Bottom of the lowest band, from local energies, in an orthorhombic lattice with space group Pbcn

A particle in the infinite continuum has H = −∇² + V, where

V = −0.6 C₁ − C₂ + 0.8 C₃
C₁ = cos x cos y
C₂ = cos x sin y sin z
C₃ = sin x sin 2z

The coordinates are the phases bᵢ·r of the cell's reciprocal basis, so ∇² = ∂x² + 1.5∂y² + 0.5∂z², with energies in units of ħ²b₁²/2m. Reciprocal vectors G = (h, j, l) have integer entries, and |G|² = h² + 1.5j² + 0.5l². Bound the least energy E₀, which is measured from V's mean.

Bounds are rounded outwards (lower ones down, upper ones up). Percentages come from the printed numbers.

Term by term V ≥ −(0.6×1 + 1×1 + 0.8×1) = −2.4, and subdividing the cell proves V ≥ v = −1.27. To improve on E₀ ≥ −1.27, write H = (∇ + ∇S)†·(∇ + ∇S) + ε, with S real and periodic. Here ε = V + ∇²S − |∇S|² is the local energy of exp(−S). The first term is nonnegative and annihilates exp(−S), so min ε ≤ E₀ ≤ max ε (Barta).

Build S from C₁, C₂ and C₃. Each symmetrized wave C below has −∇²C = tC, so its coefficient in ∇Cᵢ·∇Cⱼ is that in CᵢCⱼ times (tᵢ + tⱼ − t)/2.

wave | t | size at most
C₁ | 2.5 | 1
C₂ | 3 | 1
C₃ | 3 | 1
C₄ = cos 2z | 2 | 1
C₅ = cos 2x | 4 | 1
C₆ = sin 2x sin y cos z | 6 | 1
C₇ = cos 2x cos 2z | 6 | 1
C₈ = cos 2y | 6 | 1
C₉ = sin 2y sin z | 6.5 | 1
C₁₀ = sin 2x cos y sin 2z | 7.5 | 1
C₁₁ = cos 2y cos 2z | 8 | 1
C₁₂ = cos 4z | 8 | 1
C₁₃ = cos 2x cos 2y | 10 | 1
C₁₄ = sin 2x sin y cos 3z | 10 | 1
C₁₅ = cos 2x sin 2y sin z | 10.5 | 1
C₁₆ = cos 2x cos 2y cos 2z | 12 | 1
C₁₇ = cos 2x cos 4z | 12 | 1

C₁² = 1/4 + (1/4) C₅ + (1/4) C₈ + (1/4) C₁₃, so |∇C₁|² = 5/8 + (1/8) C₅ − (1/8) C₈ − (5/8) C₁₃
C₁C₂ = (1/4) C₉ + (1/4) C₁₅, so ∇C₁·∇C₂ = −(1/8) C₉ − (5/8) C₁₅
C₁C₃ = (1/2) C₁₀, so ∇C₁·∇C₃ = −(1/2) C₁₀
C₂² = 1/8 − (1/8) C₄ + (1/8) C₅ − (1/8) C₇ − (1/8) C₈ + (1/8) C₁₁ − (1/8) C₁₃ + (1/8) C₁₆, so |∇C₂|² = 3/8 − (1/4) C₄ + (1/8) C₅ − (1/8) C₁₁ + (1/4) C₁₃ − (3/8) C₁₆
C₂C₃ = (1/4) C₆ − (1/4) C₁₄, so ∇C₂·∇C₃ = (1/2) C₁₄
C₃² = 1/4 − (1/4) C₅ − (1/4) C₁₂ + (1/4) C₁₇, so |∇C₃|² = 3/4 − (1/4) C₅ + (1/4) C₁₂ − (3/4) C₁₇

For S = s₁C₁ + s₂C₂ + s₃C₃, ε has mean −0.625 s₁² − 0.375 s₂² − 0.75 s₃², and its terms include C₁ times −0.6 − 2.5 s₁, C₂ times −1 − 3 s₂ and C₃ times 0.8 − 3 s₃.

The coefficients −0.24, −1/3 and 4/15 would make ∇²S cancel V. Tuned for a term-by-term estimate, S = −0.24 C₁ − 0.33 C₂ + 0.26 C₃ gives
ε = −0.1275375 − 0.01 C₂ + 0.02 C₃ + 0.027225 C₄ − 0.0039125 C₅ + 0.0072 C₈ + 0.0198 C₉ − 0.0624 C₁₀ + 0.0136125 C₁₁ − 0.0169 C₁₂ + 0.008775 C₁₃ + 0.0858 C₁₄ + 0.099 C₁₅ + 0.0408375 C₁₆ + 0.0507 C₁₇.
The waves add up to at most 0.4662 in size, so E₀ ≥ −0.594.

Tuned for the true minimum, S = −0.2 C₁ − 0.29 C₂ + 0.23 C₃ gives
ε = −0.0962125 − 0.1 C₁ − 0.13 C₂ + 0.11 C₃ + 0.021025 C₄ − 0.0022875 C₅ + 0.005 C₈ + 0.0145 C₉ − 0.046 C₁₀ + 0.0105125 C₁₁ − 0.013225 C₁₂ + 0.003975 C₁₃ + 0.0667 C₁₄ + 0.0725 C₁₅ + 0.0315375 C₁₆ + 0.039675 C₁₇.
Subdivision proves −0.263 ≤ ε ≤ 0.18 everywhere.

Since min ε is concave in S, it can be maximized numerically, and then proved by subdivision. The listed waves join S in order of their terms' sizes in the last ε above. The shortfall is measured from the upper end of −0.12778 ≤ E₀ ≤ −0.12777, which Ritz's method and a Schur complement give in 547 fully symmetric functions (the ground state is positive, so it has that symmetry).

waves in S | rounded coefficients of C₁, C₂, C₃ | E₀ ≥ | relative shortfall | time
C₁, C₂ and C₃ | −0.20, −0.30, 0.23 | −0.263 | 106% | 0.1 s
+ C₁₄, C₁₅ | −0.21, −0.30, 0.23 | −0.222 | 74% | 0.4 s
+ C₁₀, C₁₆, C₁₇ | −0.23, −0.32, 0.24 | −0.185 | 45% | 1.8 s
+ C₄, C₈, C₉, C₁₁, C₁₂ | −0.23, −0.33, 0.26 | −0.147 | 15% | 3.8 s
+ C₅, C₆, C₇, C₁₃ | −0.23, −0.33, 0.26 | −0.143 | 12% | 0.7 s
+ 17 more from the previous row's ε | −0.23, −0.33, 0.26 | −0.1317 | 3.1% | 1.5 s

Add one wave to C₁, C₂ and C₃ and optimize again, for six of the 14 others. C₄ with a rounded coefficient of 0.012 gives E₀ ≥ −0.238 (removing 18% of the shortfall), C₁₅ with 0.0058 gives −0.222 (30%) and C₁₇ with 0.0019 gives −0.244 (14%). C₁₀, C₁₄ and C₁₆ each remove little or nothing.

Second-order perturbation theory gives −0.6²×(1/4)/2.5 − 1²×(1/8)/3 − 0.8²×(1/4)/3 ≈ −0.1310, which is provably too low, by about 2.5% of |E₀|.